Mean-field theory and entanglement in the transverse-field Ising model on a tree of six sites

Each site has a spin ½ with Pauli matrices X, Y, Z, and a string is a product of these. Is the lowest energy of a product of single-site states also a lower bound on the lowest eigenvalue E₀?
  (a) H = Z₁Z₂ + Z₂Z₃ + Z₂Z₄ − Z₄Z₅ − Z₄Z₆ − 4X₁ − 4X₂ − 4X₃ − 2X₄ − 2X₅ − 2X₆
  (b) H = −Z₁Z₂ − Z₂Z₃ − Z₂Z₄ − Z₄Z₅ − Z₄Z₆ − 2X₁ − 2X₂ − 2X₃ − 2X₄ − 2X₅ − 2X₆

Bounds are rounded outwards (lower ones down, upper ones up). Percentages come from the rounded numbers as printed.

(a) Such a product, with Bloch vectors (xᵢ, yᵢ, zᵢ), has the energy E = z₁z₂ + z₂z₃ + z₂z₄ − z₄z₅ − z₄z₆ − 4x₁ − 4x₂ − 4x₃ − 2x₄ − 2x₅ − 2x₆. Each vector has length at most 1, so with one Lagrange multiplier for each site,
  L = 4(x₁² + z₁²) + 4(x₂² + z₂²) + 4(x₃² + z₃²) + 2(x₄² + z₄²) + 2(x₅² + z₅²) + 2(x₆² + z₆²) ≤ 18,
and completing the squares gives
  2E + L + 18 = 4(x₁ − 1)² + 4(x₂ − 1)² + 4(x₃ − 1)² + 2(x₄ − 1)² + 2(x₅ − 1)² + 2(x₆ − 1)² + (1/2)(−z₄ + 2z₅)² + (1/2)(−z₄ + 2z₆)² + (z₂ + z₄)² + (1/4)(4z₁ + z₂)² + (1/4)(z₂ + 4z₃)² + (5/2)z₂².
So every product of single-site states, and every mixture of them, has E ≥ −(18 + 18)/2 = −18.

Now allow entanglement, and take these blocks side by side (unnormalized, with Z = 1 on ↑):
  5|↑↑↑⟩ + 6|↑↑↓⟩ + 7|↑↓↑⟩ + 6|↑↓↓⟩ + 6|↓↑↑⟩ + 7|↓↑↓⟩ + 6|↓↓↑⟩ + 5|↓↓↓⟩ on sites 1, 2 and 3, with ⟨X₁⟩ = ⟨X₃⟩ = 72/73, ⟨X₂⟩ = 71/73, ⟨Z₂⟩ = 0, ⟨Z₁Z₂⟩ = ⟨Z₂Z₃⟩ = −12/73
  5|↑↑↑⟩ + 4|↑↑↓⟩ + 4|↑↓↑⟩ + 3|↑↓↓⟩ + 3|↓↑↑⟩ + 4|↓↑↓⟩ + 4|↓↓↑⟩ + 5|↓↓↓⟩ on sites 4, 5 and 6, with ⟨X₄⟩ = 31/33, ⟨Z₄⟩ = 0, ⟨X₅⟩ = ⟨X₆⟩ = 32/33, ⟨Z₄Z₅⟩ = ⟨Z₄Z₆⟩ = 8/33
A term's mean is the product of its parts' means in the blocks. This gives ⟨H⟩ = −12/73 − 12/73 − 8/33 − 8/33 − 4·(72/73) − 4·(71/73) − 4·(72/73) − 2·(31/33) − 2·(32/33) − 2·(32/33) ≤ −18.3520. That is 2.0% deeper than the bound on products. So mean-field theory gives no lower bound, and every ground state is entangled.

On any set of mutually anticommuting strings P, Σ⟨P⟩² ≤ 1, because the operator Σ⟨P⟩P has the mean Σ⟨P⟩² and squares to that same number. These inequalities can be added with weights. The weighted sets
  4 × {Z₁Z₂, X₁}
  4 × {Z₂Z₃, X₃}
  4 × {Z₂Z₄, X₂}
  1 × {Z₄Z₅, X₄}
  2 × {Z₄Z₅, X₅}
  1 × {Z₄Z₆, X₄}
  2 × {Z₄Z₆, X₆}
add up to 4⟨Z₁Z₂⟩² + 4⟨Z₂Z₃⟩² + 4⟨Z₂Z₄⟩² + 3⟨Z₄Z₅⟩² + 3⟨Z₄Z₆⟩² + 4⟨X₁⟩² + 4⟨X₂⟩² + 4⟨X₃⟩² + 2⟨X₄⟩² + 2⟨X₅⟩² + 2⟨X₆⟩² ≤ 18. By Cauchy–Schwarz, with each squared coupling divided by its coefficient in that sum,
  ⟨H⟩² ≤ 18·(1/4 + 1/4 + 1/4 + 1/3 + 1/3 + 16/4 + 16/4 + 16/4 + 4/2 + 4/2 + 4/2) = 699/2,
so all states have ⟨H⟩ ≥ −√1398/2 ≥ −18.6950.

Hence −18.6950 ≤ E₀ ≤ −18.3520, a gap of 1.9% of the trial energy's depth below the spectrum's mean (at 0). Numerically (uncertified) E₀ ≈ −18.4625, so the lower bound has 68% of the slack.

(b) Here E = −z₁z₂ − z₂z₃ − z₂z₄ − z₄z₅ − z₄z₆ − 2x₁ − 2x₂ − 2x₃ − 2x₄ − 2x₅ − 2x₆. With
  L = 2(x₁² + z₁²) + 2(x₂² + z₂²) + 2(x₃² + z₃²) + 2(x₄² + z₄²) + 2(x₅² + z₅²) + 2(x₆² + z₆²) ≤ 12,
we have
  2E + L + 12 = 2(x₁ − 1)² + 2(x₂ − 1)² + 2(x₃ − 1)² + 2(x₄ − 1)² + 2(x₅ − 1)² + 2(x₆ − 1)² + (1/2)(2z₁ − z₂)² + (1/2)(−z₂ + 2z₃)² + (z₂ − z₄)² + (1/2)(−z₄ + 2z₅)² + (1/2)(z₄ − 2z₆)².
So every product of single-site states has E ≥ −(12 + 12)/2 = −12.

Now allow entanglement, and take these blocks side by side:
  5|↑↑↑⟩ + 4|↑↑↓⟩ + 3|↑↓↑⟩ + 4|↑↓↓⟩ + 4|↓↑↑⟩ + 3|↓↑↓⟩ + 4|↓↓↑⟩ + 5|↓↓↓⟩ on sites 1, 2 and 3, with ⟨X₁⟩ = ⟨X₃⟩ = 32/33, ⟨X₂⟩ = 31/33, ⟨Z₂⟩ = 0, ⟨Z₁Z₂⟩ = ⟨Z₂Z₃⟩ = 8/33
  5|↑↑↑⟩ + 4|↑↑↓⟩ + 4|↑↓↑⟩ + 3|↑↓↓⟩ + 3|↓↑↑⟩ + 4|↓↑↓⟩ + 4|↓↓↑⟩ + 5|↓↓↓⟩ on sites 4, 5 and 6, with ⟨X₄⟩ = 31/33, ⟨Z₄⟩ = 0, ⟨X₅⟩ = ⟨X₆⟩ = 32/33, ⟨Z₄Z₅⟩ = ⟨Z₄Z₆⟩ = 8/33
This gives ⟨H⟩ = −8/33 − 8/33 − 8/33 − 8/33 − 2·(32/33) − 2·(31/33) − 2·(32/33) − 2·(31/33) − 2·(32/33) − 2·(32/33) = −412/33 ≤ −12.4848. That is 4.0% deeper than the bound on products, so the ground state is entangled.

The weighted sets
  4 × {Z₁Z₂, X₁}
  1 × {Z₁Z₂, X₂}
  1 × {Z₂Z₃, X₂}
  4 × {Z₂Z₃, X₃}
  2 × {Z₂Z₄, X₂}
  2 × {Z₂Z₄, X₄}
  1 × {Z₄Z₅, X₄}
  4 × {Z₄Z₅, X₅}
  1 × {Z₄Z₆, X₄}
  4 × {Z₄Z₆, X₆}
add up to 5⟨Z₁Z₂⟩² + 5⟨Z₂Z₃⟩² + 4⟨Z₂Z₄⟩² + 5⟨Z₄Z₅⟩² + 5⟨Z₄Z₆⟩² + 4⟨X₁⟩² + 4⟨X₂⟩² + 4⟨X₃⟩² + 4⟨X₄⟩² + 4⟨X₅⟩² + 4⟨X₆⟩² ≤ 24. By Cauchy–Schwarz,
  ⟨H⟩² ≤ 24·(1/5 + 1/5 + 1/4 + 1/5 + 1/5 + 4/4 + 4/4 + 4/4 + 4/4 + 4/4 + 4/4) = 846/5,
so all states have ⟨H⟩ ≥ −13.0077.

Hence −13.0077 ≤ E₀ ≤ −12.4848, a gap of 4.2% of the trial energy's depth below the spectrum's mean (at 0). Numerically E₀ ≈ −12.6387, so the lower bound has 71% of the slack.